Bound states of a waveguide dead end with one lead

· · A · ·
· B C · D
E F G H I
J K L · ·
· · ↓ · ·

A to L are unit squares. The arrow continues its row or column to infinity. With hard walls, bound the eigenvalues λₙ of −∇² below the continuum.

Bounds are rounded outwards (lower ones down, upper ones up). Gaps and binding energies come from the printed numbers.

The lead is 1 wide, so the continuum's edge is π² = 9.869604. Cutting off the lead and separating these pieces, with Neumann conditions on all sides that aren't entirely wall, can only lower any level that lies below the edge:

piece | size | hard on | levels/π²
A | 1×1 | left, right, top | too high: 1 + (1/2)² = 5/4
BC | 2×1 | left, right | (1/2)² + 0 = 1/4; too high: 1 + 0 = 1
DI | 1×2 | right, bottom, top | (1/2)² + (1/2)² = 1/2; too high: (1/2)² + 1 = 5/4
EFJK | 2×2 | left, bottom | (1/4)² + (1/4)² = 1/8; (1/4)² + (3/4)² = 5/8; (3/4)² + (1/4)² = 5/8; too high: (3/4)² + (3/4)² = 9/8
GL | 1×2 | no side | 0 + 0 = 0; 0 + (1/2)² = 1/4; too high: 0 + 1 = 1
H | 1×1 | bottom, top | too high: 0 + 1 = 1

With seven values below 1, at most seven levels lie there. Hard walls around BCFGKL (2×3, with 13/36 and 25/36) prove at least two.

Cut each lead off. A hard wall at the cut raises the levels. A Robin wall with the coefficient κ = √(t − ε), where t is that lead's threshold, can only lower any level that lies below the energy ε. With ε at the edge, finite elements (Lehmann–Goerisch from below, Ritz from above) bracket the count:

lead kept, in widths | Robin levels ≥ | hard levels ≤ | count | time
0 | 2.466, 5.216, 6.124, 9.054, 9.467, 9.982 | 2.562, 5.238, 6.823, 9.191, 9.780, 10.30 | 5 | 0.3 s
1/2 | 2.518, 5.229, 6.444, 9.112, 9.529, 9.992 | 2.524, 5.232, 6.545, 9.160, 9.686, 10.13 | 5 | 0.4 s
3/2 | 2.520, 5.230, 6.492, 9.131, 9.562, 9.981 | 2.521, 5.231, 6.496, 9.141, 9.613, 10.05 | 5 | 0.4 s

Putting ε at each level gives the lower bounds below, and trial tails that decay at the rate κ give the upper ones. Binding is the edge minus the upper bound.

n | κ | lower | upper | binding/edge | gap/binding
1 | 2.71 | 2.52068 | 2.52070 | 74.5% | 0.00027%
2 | 2.153 | 5.23050 | 5.23054 | 47.0% | 0.00086%
3 | 1.837 | 6.49381 | 6.49387 | 34.2% | 0.0018%
4 | 0.856 | 9.13636 | 9.13653 | 7.43% | 0.023%
5 | 0.5339 | 9.58429 | 9.58438 | 2.89% | 0.032%

So exactly five levels lie below the edge. The maps give the trial probabilities in percent (uncertified), with the sign of ψ, or ± where both signs matter.

n = 1, with under 1% in the lead:
 ·  · <1  ·  ·
 ·  6  6  · <1
 5 33 22  1 <1
 3 16  8  ·  ·

n = 2, with under 1% in the lead:
  ·   ·  +1   ·   ·
  ·  +9 +18   ·  <1
−12 ±11 +16  +1  <1
−14 −17  ±1   ·   ·

n = 3, with 2% in the lead:
  ·   ·  −1   ·   ·
  · −11  −8   ·  <1
 −9 ±11 +13  +1  <1
 −5  ±9 +30   ·   ·

n = 4, with 2% in the lead:
  ·   ·  <1   ·   ·
  ·  −4  ±1   ·  +7
 +3  −4 +14 +26 +28
 +5  ±3  −3   ·   ·

n = 5, with 10% in the lead:
  ·   ·  +8   ·   ·
  ·  ±4 +28   ·  <1
 ±2 −21  ±4  <1  <1
 +9  +6  +8   ·   ·